Order of two Bloch levels at K in a hexagonal lattice with space group P6₃cm

A particle in the infinite continuum has H = −∇² + V, with

V = −0.3 C₁ + 0.4 C₂
C₁ = [cos x + cos y + cos(x − y)] sin 2z
C₂ = [sin(2x − y) − sin(x − 2y) − sin(x + y)] sin z

The coordinates are the phases bᵢ·r of the cell's reciprocal basis, so ∇² = ∂x² + ∂x∂y + ∂y² + 0.5∂z², with energies in units of ħ²b₁²/2m. Reciprocal vectors G = (h, j, l) have integer entries, and |G|² = h² + hj + j² + 0.5l².

At Bloch vectors ±k, with k = (1/3, 1/3, 0), sector A is odd under (x, y, z) → (−x, −x + y, z) and (x, x − y, z + π). Sector B is even under (−x, −x + y, z), and odd under (−x + y, y, z + π). Bound their lowest levels, E_A and E_B, and Δ = E_B − E_A.

Bounds are rounded outwards (lower ones down, upper ones up), and each term in a sum's upper bound is rounded up. Percentages and bounds on Δ come from the printed numbers.

Term by term V ≥ −(0.3×3 + 0.4×3) = −2.1, and subdividing the cell proves V ≥ v = −1.04.

Sector A has symmetrized waves of kinetic energy 1/3, 5/6, 5/6, …, of which eleven are needed.

function | kinetic energy t | mean square
f₁ = cos(2x/3 − y/3) − cos(x/3 + y/3) | 1/3 | 1
f₂ = sin(4x/3 − 2y/3) sin z + sin(2x/3 + 2y/3) sin z | 11/6 | 1/2
f₃ = cos(2x/3 − y/3) sin 2z − cos(x/3 + y/3) sin 2z | 7/3 | 1/2
f₄ = sin(5x/3 − 4y/3) sin z + sin(x/3 + 4y/3) sin z | 17/6 | 1/2
f₅ = sin(4x/3 − 5y/3) sin z − sin(x/3 − 5y/3) sin z | 17/6 | 1/2
f₆ = cos(4x/3 − 2y/3) sin 2z − cos(2x/3 + 2y/3) sin 2z | 10/3 | 1/2
f₇ = cos(5x/3 − y/3) sin 2z − cos(4x/3 + y/3) sin 2z | 13/3 | 1/2
f₈ = cos(5x/3 − 4y/3) sin 2z − cos(x/3 + 4y/3) sin 2z | 13/3 | 1/2
f₉ = sin(7x/3 − 2y/3) sin z + sin(5x/3 + 2y/3) sin z | 29/6 | 1/2
f₁₀ = sin(5x/3 − 7y/3) sin z − sin(2x/3 − 7y/3) sin z | 29/6 | 1/2
f₁₁ = sin(8x/3 − 4y/3) sin z + sin(4x/3 + 4y/3) sin z | 35/6 | 1/2

C₁f₁ = −(1/2) f₃ − (1/2) f₆ + (1/2) f₇ + (1/2) f₈
C₂f₁ = (1/2) f₂ − (1/2) f₄ + (1/2) f₅ − (1/2) f₉ − (1/2) f₁₀ + (1/2) f₁₁
Vf₁ = 0.2 f₂ + 0.15 f₃ − 0.2 f₄ + 0.2 f₅ + 0.15 f₆ − 0.15 f₇ − 0.15 f₈ − 0.2 f₉ − 0.2 f₁₀ + 0.2 f₁₁

So f₁ has energy θ = 1/3, and squared couplings (after normalization) w₂ = 0.2²/2 = 0.02, w₃ = 0.15²/2 = 0.01125, w₄ = 0.2²/2 = 0.02, w₅ = 0.2²/2 = 0.02, w₆ = 0.15²/2 = 0.01125, w₇ = 0.15²/2 = 0.01125, w₈ = 0.15²/2 = 0.01125, w₉ = 0.2²/2 = 0.02, w₁₀ = 0.2²/2 = 0.02 and w₁₁ = 0.2²/2 = 0.02. W = V − v is nonnegative with mean 1.04 in f₁, so Cauchy–Schwarz gives W ≥ |Wf₁⟩⟨Wf₁|/⟨f₁, Wf₁⟩ (Aronszajn). This rank-one term lifts the lowest level of −∇² + v from −53/75 to at least E, for any E between that and the next level, −31/150, at which Σ w/(t + v − E) ≤ 1.04²/(E + 53/75) − 1.04. At E = −0.21 the left side is 0.02/(301/300) + 0.01125/(451/300) + 0.04/(601/300) + 0.01125/(751/300) + 0.0225/(1051/300) + 0.04/(1201/300) + 0.02/(1501/300) ≤ 0.020 + 0.008 + 0.020 + 0.005 + 0.007 + 0.010 + 0.004 = 0.074 and the right is at least 1.137, so E_A ≥ −0.21. V averages 0 in f₂, so f₁ + u f₂ has energy (1/3 + 0.2 u + (11/12) u²)/(1 + 0.5 u²), and u = −0.13 gives E_A ≤ 0.33.

Sector B starts at t = 1/3, 5/6, 5/6, …, of which eight are needed.

function | t | mean square
g₁ = sin(2x/3 − y/3) − sin(x/3 − 2y/3) − sin(x/3 + y/3) | 1/3 | 3/2
g₂ = [cos(4x/3 − 2y/3) + cos(2x/3 − 4y/3) + cos(2x/3 + 2y/3)] sin z | 11/6 | 3/4
g₃ = [sin(2x/3 − y/3) − sin(x/3 − 2y/3) − sin(x/3 + y/3)] sin 2z | 7/3 | 3/4
g₄ = [cos(5x/3 − 4y/3) + cos(5x/3 − y/3) + cos(4x/3 − 5y/3) + cos(4x/3 + y/3) + cos(x/3 − 5y/3) + cos(x/3 + 4y/3)] sin z | 17/6 | 3/2
g₅ = [sin(4x/3 − 2y/3) − sin(2x/3 − 4y/3) − sin(2x/3 + 2y/3)] sin 2z | 10/3 | 3/4
g₆ = [sin(5x/3 − 4y/3) + sin(5x/3 − y/3) − sin(4x/3 − 5y/3) − sin(4x/3 + y/3) − sin(x/3 − 5y/3) − sin(x/3 + 4y/3)] sin 2z | 13/3 | 3/2
g₇ = [cos(7x/3 − 5y/3) + cos(7x/3 − 2y/3) + cos(5x/3 − 7y/3) + cos(5x/3 + 2y/3) + cos(2x/3 − 7y/3) + cos(2x/3 + 5y/3)] sin z | 29/6 | 3/2
g₈ = [cos(8x/3 − 4y/3) + cos(4x/3 − 8y/3) + cos(4x/3 + 4y/3)] sin z | 35/6 | 3/4

C₁g₁ = g₃ − g₅ + (1/2) g₆
C₂g₁ = (1/2) g₂ − (1/2) g₄ + (1/2) g₇ − (1/2) g₈
Vg₁ = 0.2 g₂ − 0.3 g₃ − 0.2 g₄ + 0.3 g₅ − 0.15 g₆ + 0.2 g₇ − 0.2 g₈

Here θ = 1/3, and w₂ = 0.2²/2 = 0.02, w₃ = 0.3²/2 = 0.045, w₄ = 0.2² = 0.04, w₅ = 0.3²/2 = 0.045, w₆ = 0.15² = 0.0225, w₇ = 0.2² = 0.04 and w₈ = 0.2²/2 = 0.02. Now W has mean 1.04, and E = −0.21 lies between −53/75 and −31/150. The sum is 0.02/(301/300) + 0.045/(451/300) + 0.04/(601/300) + 0.045/(751/300) + 0.0225/(1051/300) + 0.04/(1201/300) + 0.02/(1501/300) ≤ 0.020 + 0.030 + 0.020 + 0.018 + 0.007 + 0.010 + 0.004 = 0.109, against 1.04²/(149/300) − 1.04 ≥ 1.137, so E_B ≥ −0.21. V averages 0 in g₃, so g₁ + u g₃ has energy (1/3 − 0.3 u + (7/6) u²)/(1 + 0.5 u²), and u = 0.15 gives E_B ≤ 0.32.

So far −0.54 ≤ Δ ≤ 0.53, which leaves the order open. Now let P project on a sector's n functions of least kinetic energy, listed above or not. Ritz's upper bound ignores the rest. Schur's lower bound keeps the couplings to them, but lowers V to −1.04 among them. Aronszajn's lowers W = V + 1.04 ≥ 0 to WP(PWP)⁻¹PW, and also bounds the second level, which Temple's inequality needs.

sector | n | Ritz (upper) | Schur | Aronszajn | Temple | (upper − best lower)/splitting | time
A | 1 | 0.34 | −0.21 | −0.21 | no bound | 2065% | 10 ms
A | 3 | 0.334 | 0.232 | 0.241 | no bound | 349% | 16 ms
A | 11 | 0.315 | 0.258 | 0.263 | −0.056 | 195% | 23 ms
A | 28 | 0.290 | 0.272 | 0.273 | 0.128 | 64% | 34 ms
A | 62 | 0.27658 | 0.27625 | 0.27626 | 0.27020 | 1.2% | 94 ms
A | 138 | 0.276315 | 0.276291 | 0.276291 | 0.275567 | 0.090% | 0.3 s
A | 203 | 0.27629392 | 0.27629313 | 0.27629314 | 0.27626096 | 0.0029% | 0.5 s
B | 1 | 0.34 | −0.21 | −0.21 | no bound | 2065% | 15 ms
B | 3 | 0.34 | 0.18 | 0.20 | no bound | 526% | 10 ms
B | 9 | 0.298 | 0.227 | 0.233 | −0.272 | 244% | 16 ms
B | 20 | 0.2540 | 0.2487 | 0.2489 | 0.1796 | 19% | 24 ms
B | 46 | 0.24986 | 0.24964 | 0.24964 | 0.24408 | 0.83% | 39 ms
B | 103 | 0.24966556 | 0.24966466 | 0.24966466 | 0.24962008 | 0.0034% | 0.1 s
B | 232 | 0.24966472 | 0.24966471 | 0.24966470 | 0.24966463 | 3.8×10⁻⁵% | 0.4 s

Hence −0.02662921 ≤ Δ ≤ −0.02662842, and B is lower. Among all the levels at this k (uncertified), E_A is shared by bands 2 and 3 and E_B is band 1.

First-order perturbation theory gives Δ = 0, missing the splitting. Second order gives 1/3 − 0.02/1.5 − 0.01125/2 − 0.04/2.5 − 0.01125/3 − 0.0225/4 − 0.04/4.5 − 0.02/5.5 ≈ 0.276475 for A, which is provably too high, by about 0.68% of |Δ|. For B it gives 1/3 − 0.02/1.5 − 0.045/2 − 0.04/2.5 − 0.045/3 − 0.0225/4 − 0.04/4.5 − 0.02/5.5 ≈ 0.248350, which is provably too low, by about 4.9% of |Δ|.

Against E_B ≈ 0.2497, at n = 9 the Ritz value, 0.2973, is 0.0476 too high and the Schur bound, 0.2278, is 0.0219 too low. The omitted part of the state has mean kinetic energy 3.6 and mean potential −0.1 (uncertified), where the bound assumes −1.04. Giving every omitted function the least of their kinetic energies, 17/6, makes the Schur bound 0.1920, which multiplies its error by 2.6. Using the floor −2.1 instead makes the Schur bound 0.1511, which multiplies its error by 4.5.